Choosing moments to bound the energy of a C₁₂H₁₂ non-Kekulé diradical with one pentagon in the Hubbard model

The molecule is C₁₂H₁₂, with the SMILES [CH2]C=C1C=C(C=C)C(C([CH2])=C)=C1. Its 12 carbons, numbered in that order, have one π orbital each, and the 12 bonds are 1–2–…–7, 8–9–10, 3–12, 5–8, 8–12 and 9–11. The Hamiltonian is H = −t Σ hᵢⱼ + U Σ nᵢ↑nᵢ↓, where hᵢⱼ = Σσ (c†ᵢσ cⱼσ + h.c.) hops along a bond. Here t = 1 and U = 1.5, so energies are in units of t.

E₀ is the lowest energy of this finite lattice model with 12 π electrons. Which of 10 families of constraints raise a lower bound on it most cheaply?

Bounds are rounded outwards (lower ones down, upper ones up). Unless stated otherwise, gaps and percentages come from the printed numbers.

The Hückel levels are −2.3660, −1.6918, −1.4757, −0.9138, −0.5108, −0.3287, 0, 0.7935, 0.8917, 1.4527, 1.9828 and 2.1661, so 12 free electrons close a shell below a gap of 0.3287, at a total of −14.57. With the interaction, the best determinant found, with Sᶻ = 1, gives E₀ ≤ −10.0760, and a Lanczos vector of spin 1 over 853,776 determinants gives E₀ ≤ −10.5039. Their difference, 0.4279, serves as the correlation energy.

A ground state makes the matrix ⟨A†B⟩ positive semidefinite for A, B in any list of operators, and has ⟨A†(Σnᵢ − 12)⟩ = 0, so the least ⟨H⟩ under these conditions is a lower bound. The first list has 1, cᵢσ, nᵢ, nᵢ↑nᵢ↓, cᵢ↑cᵢ↓, the spins Sᵢ and their adjoints. Averaging over spin rotations and the symmetry (10↔11) leaves 413 unknown moments, and the bound is −14.1804. No state has the optimal moments found. They make atom 9 empty, single and double with probabilities p₀ = 0.000, p₁ = 1.000 and p₂ = 0.000, for which Cauchy–Schwarz limits √(⟨h₈₉⟩² + ⟨h₉,₁₀⟩² + ⟨h₉,₁₁⟩²) to √(8p₁)(√p₀ + √p₂) = 0.00, yet they have √(0.824² + 1.268² + 1.268²) = 1.97.

At atom 3 the equations of motion are
  [c₃↑, H] = −c₂↑ − c₄↑ − c₁₂↑ + 1.5n₃↓c₃↑,
  [n₃↓c₃↑, H] = 1.5n₃↓c₃↑ − (n₃↓c₂↑ − S⁻₃c₂↓ + c†₂↓c₃↑c₃↓) − (n₃↓c₄↑ − S⁻₃c₄↓ + c†₄↓c₃↑c₃↓) − (n₃↓c₁₂↑ − S⁻₃c₁₂↓ + c†₁₂↓c₃↑c₃↓).
They suggest some of these 10 candidates, each taken together with adjoints, spin-rotated images and i ↔ j:
- Hubbard operators: nᵢ↓cᵢ↑ on the 12 atoms
- bond hops: c†ᵢσ cⱼσ′ on the 12 bonds
- spin-dressed electrons: Sᶻᵢcⱼ↑ + S⁻ᵢcⱼ↓ on the 12 bonds
- pair-dressed holes: c†ⱼ↓cᵢ↑cᵢ↓ on the 12 bonds
- electron triples: cᵢ↑cᵢ↓cⱼ↑ on the 12 bonds
- spin twists: Sᵢ×Sⱼ on the 12 bonds
- distant spin dressings: Sᶻᵢcₖ↑ + S⁻ᵢcₖ↓ on the 16 pairs i, k two bonds apart
- distant pairs: cᵢσ cₖσ′ on the 16 pairs i, k two bonds apart
- two-site density matrices: ρ ⪰ 0 on the 12 bonds
- three-site density matrices: ρ ⪰ 0 on the 16 connected triples

Each round tries every candidate left. The table gives the share of the remaining gap that it closes, and in brackets the moments that it adds. Of those that close at least 2% and a third of the round's largest share, the best per added moment is kept. A row ends when its family is kept, and too large means over 3500 moments. Nothing tried in round 6 reaches 2%, so we stop there. Figures for sets whose bounds aren't printed use unrounded values.

candidate | round 1 | round 2 | round 3 | round 4 | round 5 | round 6
Hubbard operators | 82% (167) | 73% (134)
bond hops | 71% (531) | 56% (509) | 6% (509) | 8% (465) | 1% (377) | too large
spin-dressed electrons | 0% (442) | 45% (409) | 56% (609)
pair-dressed holes | 48% (417) | 22% (395) | 11% (595) | 16% (937) | 14% (776) | too large
electron triples | 0% (289) | 5% (267) | 0% (267) | 0% (252) | 1% (164) | 0.2% (164)
spin twists | 0% (56) | 14% (56) | 2% (56) | 2% (56) | 0% (41) | <0.1% (41)
distant spin dressings | 0% (674) | 11% (674) | 40% (873) | 46% (1335) | 36% (1277)
distant pairs | 1% (365) | 8% (365) | 0.5% (336) | 7% (336) | 1% (321) | too large
two-site density matrices | 34% (33)
three-site density matrices | 65% (1071) | 47% (1038) | 26% (994) | 29% (833)

round | added | moments | largest block | seconds for the kept set | E₀ ≥ | gap/correlation energy
1 | two-site density matrices | 446 | 22 | 0.5 | −12.9172 | 564%
2 | Hubbard operators | 580 | 22 | 0.6 | −11.1467 | 150%
3 | spin-dressed electrons | 1189 | 44 | 2.6 | −10.7897 | 67%
4 | three-site density matrices | 2022 | 44 | 9.0 | −10.7072 | 48%
5 | distant spin dressings | 3299 | 73 | 27 | −10.6338 | 30%

The spin-dressed electrons work together with the two-site density matrices: they raise the bound by under 0.001 in round 1, but by 1.079 in round 2. Once the Hubbard operators are in, the gain from bond hops falls from 1.357 to 0.036. Leaving one family out of the final set multiplies its gap by 1.00 (two-site density matrices), 3.1 (Hubbard operators), 2.3 (spin-dressed electrons), 1.19 (three-site density matrices) and 1.57 (distant spin dressings).

Here are some uncertified moments of the optima found, beside the symmetry-averaged trial state's. Spin correlations are left out where the energy needn't fix them yet.

moment | round 1 | round 2 | round 5 | trial state
⟨n₁⟩ | 1.008 | 0.993 | 0.974 | 0.949
⟨n₂⟩ | 0.990 | 0.983 | 0.978 | 0.963
⟨n₃⟩ | 1.003 | 1.018 | 0.992 | 0.978
⟨n₄⟩ | 1.012 | 1.024 | 1.074 | 1.090
⟨n₅⟩ | 1.001 | 1.021 | 1.006 | 1.005
⟨n₁↑n₁↓⟩ | 0.090 | 0.128 | 0.140 | 0.136
⟨n₂↑n₂↓⟩ | 0.080 | 0.166 | 0.175 | 0.174
⟨n₃↑n₃↓⟩ | 0.053 | 0.175 | 0.186 | 0.189
⟨n₄↑n₄↓⟩ | 0.058 | 0.153 | 0.220 | 0.243
⟨n₅↑n₅↓⟩ | 0.053 | 0.174 | 0.193 | 0.203
⟨h₁₂⟩ | 1.500 | 1.612 | 1.587 | 1.581
⟨h₂₃⟩ | 1.168 | 0.928 | 0.949 | 0.957
⟨h₃₄⟩ | 1.093 | 1.087 | 1.063 | 1.023
⟨h₃,₁₂⟩ | 0.988 | 1.042 | 0.999 | 0.988
⟨h₄₅⟩ | 1.134 | 1.145 | 1.243 | 1.329
⟨S₁·S₂⟩ | – | – | −0.368 | −0.356
⟨S₂·S₃⟩ | – | – | −0.130 | −0.122
⟨S₃·S₄⟩ | – | – | −0.177 | −0.136
⟨S₃·S₁₂⟩ | – | – | −0.157 | −0.126

The mean occupations per one-electron orbital, each rounded on its own, are:

level | round 1 | round 2 | round 5 | trial state
−2.3660 | 1.991 | 1.986 | 1.980 | 1.980
−1.6918 | 1.993 | 1.973 | 1.970 | 1.969
−1.4757 | 1.987 | 1.966 | 1.960 | 1.962
−0.9138 | 1.994 | 1.913 | 1.940 | 1.937
−0.5108 | 1.817 | 1.648 | 1.802 | 1.915
−0.3287 | 1.269 | 1.405 | 1.174 | 1.018
0.0000 | 0.855 | 0.911 | 0.941 | 1.000
0.7935 | 0.027 | 0.078 | 0.080 | 0.070
0.8917 | 0.020 | 0.064 | 0.067 | 0.063
1.4527 | 0.033 | 0.029 | 0.037 | 0.038
1.9828 | 0.003 | 0.015 | 0.026 | 0.026
2.1661 | 0.011 | 0.013 | 0.023 | 0.024

With the multipliers checked in interval arithmetic, the families kept give −10.6338 ≤ E₀ ≤ −10.5039. For other values of U, here is the bracket with the first list and Hubbard operators, and the share of it that one more family closes.

U | 1 | 2 | 4 | 8 | 16
E₀ ≤ | −11.667 | −9.488 | −6.495 | −3.711 | −1.932
E₀ ≥ | −12.085 | −10.325 | −7.828 | −5.071 | −2.848
bond hops | 4% | 4% | 6% | 5% | 4%
spin-dressed electrons | 57% | 55% | 53% | 56% | 61%
pair-dressed holes | 9% | 8% | 6% | 5% | 2%
electron triples | 0% | 0% | 0% | 0% | 0%
spin twists | 0% | 0% | 0% | 0% | 0%
distant spin dressings | 46% | 37% | 28% | 20% | 10%
distant pairs | 0% | 0% | 0% | 0% | 0%
two-site density matrices | 1% | 0.1% | 0% | 0% | 0%
three-site density matrices | 32% | 25% | 26% | 32% | 36%